Saturation field of competing exchange on the stacked triakis triangular lattice, J = (0.4, 0.4, −1, 1)

Spins 1/2 sit on the infinite stacked triakis triangular lattice (identical layers directly above each other). Its 3D cell has three sites (A, B1, B2), and A(1,0,0) is A shifted by (1,0,0) cells. Each cell's twelve bonds form four symmetry classes:
class 1, J₁ = 0.4: A–A(1,0,0), A–A(0,1,0), A–A(1,−1,0) (in a layer, making sheets)
class 2, J₂ = 0.4: A–B1, A–B1(1,0,0), A–B1(0,1,0), A–B2, A–B2(−1,0,0), A–B2(0,−1,0) (in a layer, making sheets)
class 3, J₃ = −1: A–A(0,0,1) (between layers, making chains)
class 4, J₄ = 1: B1–B1(0,0,1), B2–B2(0,0,1) (between layers, making chains)
H = Σ J Sᵢ·Sⱼ − h Σ Sᶻᵢ counts each bond once, with ħ = 1. Bound h*, the least h at which the fully polarized state is a ground state.

Bounds are rounded outwards (lower ones down, upper ones up), and a tiny safety margin can shift even round values. Gaps come from the printed bounds.

Let p₁, p₂, p₃, p₄ average the singlet projector Π = 1/4 − S·S by class, and n average ν = 1/2 − Sᶻ. A cell's energy exceeds the polarized state's by −1.2 p₁ − 2.4 p₂ + p₃ − 2p₄ + 3hn. Since 0 ≤ Πᵢⱼ ≤ νᵢ + νⱼ, and the antiferromagnetic couplings sum to 4.8 at A and 3.2 at B1, h* ≤ 4.8.

Give a magnon, or one flipped spin, the amplitudes u = 10, −1, −1 on A, B1, B2, changing sign with each step along the second axis. A bond's Π is then (Δu)²/2, and by class Σ(Δu)² is 2 × 20² = 800, 2 × 9² + 4 × 11² = 646, 0 and 0. So h* ≥ (0.4 × 800 + 0.4 × 646)/(2 × 102) = 241/85 > 2.835.

This optimized state lies below the polarized one for h under its entry, by interval arithmetic.
state | h* ≥
one magnon, with Bloch phases (120°, −120°, 0°) per cell | 2.999
A search for compact bound states of two, three or four magnons found none that beats one magnon.

Spread the coefficients of −1.2 p₁ − 2.4 p₂ + p₃ − 2p₄ + 3hn over a cluster to make an operator W, perhaps with added terms whose weights cancel over equivalent places. If W ≥ 0, then summing its symmetry copies shows that no state lies below the polarized one, so h* ≤ h. Here is one of 4 clusters tried with tuned weights, the best trade-off of bound and simplicity in its size range:
I, a class-4 bond with four of its eight neighbours: B1, B1(0,0,1), A, A(0,0,1), A(−1,0,0), A(0,−1,0)
The table has the best h at which a search by Newton's method certified each, to 0.001, with the number of free weights in brackets.
cluster | sites | equal weights | tuned weights | added pair terms | added three-site terms | gap relative to 2.999 | seconds
I | 6 | 3.601 | 3.001 (6) | 3.001 (16) | 3.001 (41) | 0.067% | 0.4

At h = 3.01, number the sites of I from 1 to 6 and share out these weights evenly:
Π, class 1, total −1.2: −0.8 over 3–5, 3–6; −0.4 over 5–6
Π, class 2, total −2.4: −0.8 over 1–3; −1.6 over 1–5, 1–6; 0 over 2–4
Π, class 3, total 1: 1 over 3–4
Π, class 4, total −2: −2 over 1–2
ν, A sites, total 3.01: 1 over 3; 0 over 4; 2.01 over 5, 6
ν, B sites, total 6.02: 4 over 1; 2.02 over 2
With 1 to 6 flipped spins, W's lowest levels are 0.00072, 0.051, 0.47, 1.2, 2.5, 9.0. Interval Cholesky factorization proves W ≥ 0.00072 outside the polarized state, where it vanishes, so h* ≤ 3.01. The table's 3.001 comes from a separate certificate at that h, with the weights tuned to seven decimals.

The best upper bound is the table's entry for I with tuned weights, whose certificate isn't printed. So 2.999 ≤ h* ≤ 3.001. The two sides are only 0.002 apart.